The terms of spin 1/2 of f⁹ with contact repulsion: a test of Hund's first rule by pair counting

Nine spin-½ fermions occupy the 14 states of one l = 3 shell, without spin–orbit coupling. With n_λ the number of pairs of orbital angular momentum λ,
H = 100 n₀ + 27 n₂ + 18 n₄ + 23 n₆,
scaled and rounded from a contact repulsion. Bound E, the lowest of the 46 terms of spin 1/2, and compare it with the term that Hund's rules pick.

Bounds are rounded outwards (lower ones down, upper ones up), and the distance to Hund's term up. Gaps and percentages come from the printed numbers.

Hund's term ⁶H occurs once and contains the determinant with m = 3, …, −3 up and m = 3, 2 down. That has n₀ = 2/7, n₁ = 27/7, n₂ = 10/7, n₃ = 9, n₄ = 18/7, n₅ = 106/7 and n₆ = 26/7, so E(⁶H) ≈ 198.86. Likewise m = 3, 2, 1, 0, −1 up and m = 3, 2, 1, 0 down is a ²O state with n₀ = 2/7, n₁ = 18/7, n₂ = 10/7, n₃ = 7, n₄ = 261/77, n₅ = 101/7 and n₆ = 531/77, so E ≤ 286.8.

Minimizing ⟨H⟩ over mean n_λ ≥ 0, under conditions that every state obeys, bounds E from below. Of the 36 pairs, spin 1/2 makes Y = n₁ + n₃ + n₅ = S(S + 1)/2 + 3·9·7/8 = 24 triplets. So E ≥ 216.0, at n₁ = 24 and n₄ = 12. The squares of the charge and spin multipoles of rank k ≤ 6 can't be negative: G_k = 9 + 2 Σ R_k n_λ ≥ 0 and G′_k = 27 + 2 (Σ_(λ odd) − 3 Σ_(λ even)) R_k n_λ ≥ 0, with the 6j symbol R_k = 7(−1)^λ{3 3 λ; 3 3 k}. The five holes form pairs too. In a channel of w = 2λ + 1 (singlet) or 3(2λ + 1) (triplet) states, reordering the operators counts h_λ = n_λ + w(1 − 2·9/14) ≥ 0 of them, so n₀ ≥ 2/7, n₁ ≥ 18/7, n₂ ≥ 10/7, n₃ ≥ 6, n₄ ≥ 18/7, n₅ ≥ 66/7 and n₆ ≥ 26/7. With v particles unpaired (the seniority), the quasi-spin Casimir gives n₀ = (9 − v)(7 − v)/28. The levels divide into 1 with v = 1, 11 with v = 3 and 34 with v = 5, so n₀ ≤ 12/7.

Each step imposes the violated condition that raises the bound most. Only the closest runners-up are named.
1. Imposing n₀ ≥ 2/7 gives E ≥ 239.4, at n₀ = 2/7, n₁ = 24 and n₄ = 82/7. In its place, n₆ ≥ 26/7 would give 234.5, n₂ ≥ 10/7 would give 228.8 and G′₄ (which was −0.27) would give 216.4.
2. Imposing n₆ ≥ 26/7 gives E ≥ 258.0, at n₀ = 2/7, n₁ = 24, n₄ = 8 and n₆ = 26/7. In its place, n₂ ≥ 10/7 would give 252.2, G′₄ (which was −1.1) would give 241.1 and n₃ ≥ 6 would give no gain.
3. Imposing n₂ ≥ 10/7 gives E ≥ 270.8, at n₀ = 2/7, n₁ = 24, n₂ = 10/7, n₄ = 46/7 and n₆ = 26/7. In its place, n₃ ≥ 6 would give no gain.
4. Imposing n₃ ≥ 6 gains nothing, but moves the minimum to n₀ = 2/7, n₁ = 18, n₂ = 10/7, n₃ = 6, n₄ = 46/7 and n₆ = 26/7.
5. Imposing n₅ ≥ 66/7 gains nothing, but moves the minimum to n₀ = 2/7, n₁ = 60/7, n₂ = 10/7, n₃ = 6, n₄ = 46/7, n₅ = 66/7 and n₆ = 26/7.
6. G₁ = 9 − (12 n₀ + 11 n₁ + 9 n₂ + 6 n₃ + 2 n₄ − 3 n₅ − 9 n₆)/6 is −22/3 there. Imposing G₁ ≥ 0 gains nothing, but moves the minimum to n₀ = 2/7, n₂ = 10/7, n₃ = 130/9, n₄ = 46/7, n₅ = 86/9 and n₆ = 26/7.
7. Imposing n₁ ≥ 18/7 gains nothing, but moves the minimum to n₀ = 2/7, n₁ = 18/7, n₂ = 10/7, n₃ = 94/9, n₄ = 46/7, n₅ = 692/63 and n₆ = 26/7.
8. G₂ = 9 + (60 n₀ + 45 n₁ + 19 n₂ − 10 n₃ − 30 n₄ − 25 n₅ + 25 n₆)/30 is −16/9 there. Imposing G₂ ≥ 0 gains nothing, but moves the minimum to n₀ = 2/7, n₁ = 26/7, n₂ = 10/7, n₃ = 26/3, n₄ = 46/7, n₅ = 244/21 and n₆ = 26/7.
Now all 20 hold. The linear program's multipliers give a certificate, in which no term after the first is negative in this sector. Using Σ n_λ = 36,
H = 1896/7 + 82 h₀ + 5 h₆ + 9 h₂ − 18 (Y − 24) ≥ 1896/7.

The best S = 1/2 vector in 73 determinants, with n_λ ≈ 0.29, 4.22, 1.74, 8.01, 5.87, 11.77, 4.11, gives E ≤ 275.7. Its excess of 4.9 over 270.8 comes from the certificate's terms (multiplier times value in the unrounded state), led by 9·0.313 for h₂ (57%) and 5·0.393 for h₆ (40%). The other 3% is rounding. The linear program (2 ms) leaves a gap of 6.4% of 76.9, that vector's distance to ⁶H. For O cubic in the fermion operators, O†O + OO† ≥ 0 has no three-body part. These T1 and T2 conditions (0.1 s) raise the bound to 273.5 (gap 2.9%).
So 74.6 ≤ E − E(⁶H) ≤ 76.9, with the lower bound from the run with T1 and T2, whose own certificate isn't printed. The terms of spin 1/2 obey Hund's first rule, as the sum rules already show.

Lower and upper bounds on the lowest term of each spin, measured from ⁶H:
S | how many | linear program | + T1, T2 | at most
5/2 | 3 | 0.0 | 0.0 | 0.0
3/2 | 24 | 44.9 | 44.9 | 47.9
1/2 | 46 | 71.9 | 74.6 | 76.9
The ground state has S = 5/2, and a change of spin costs at least 44.9.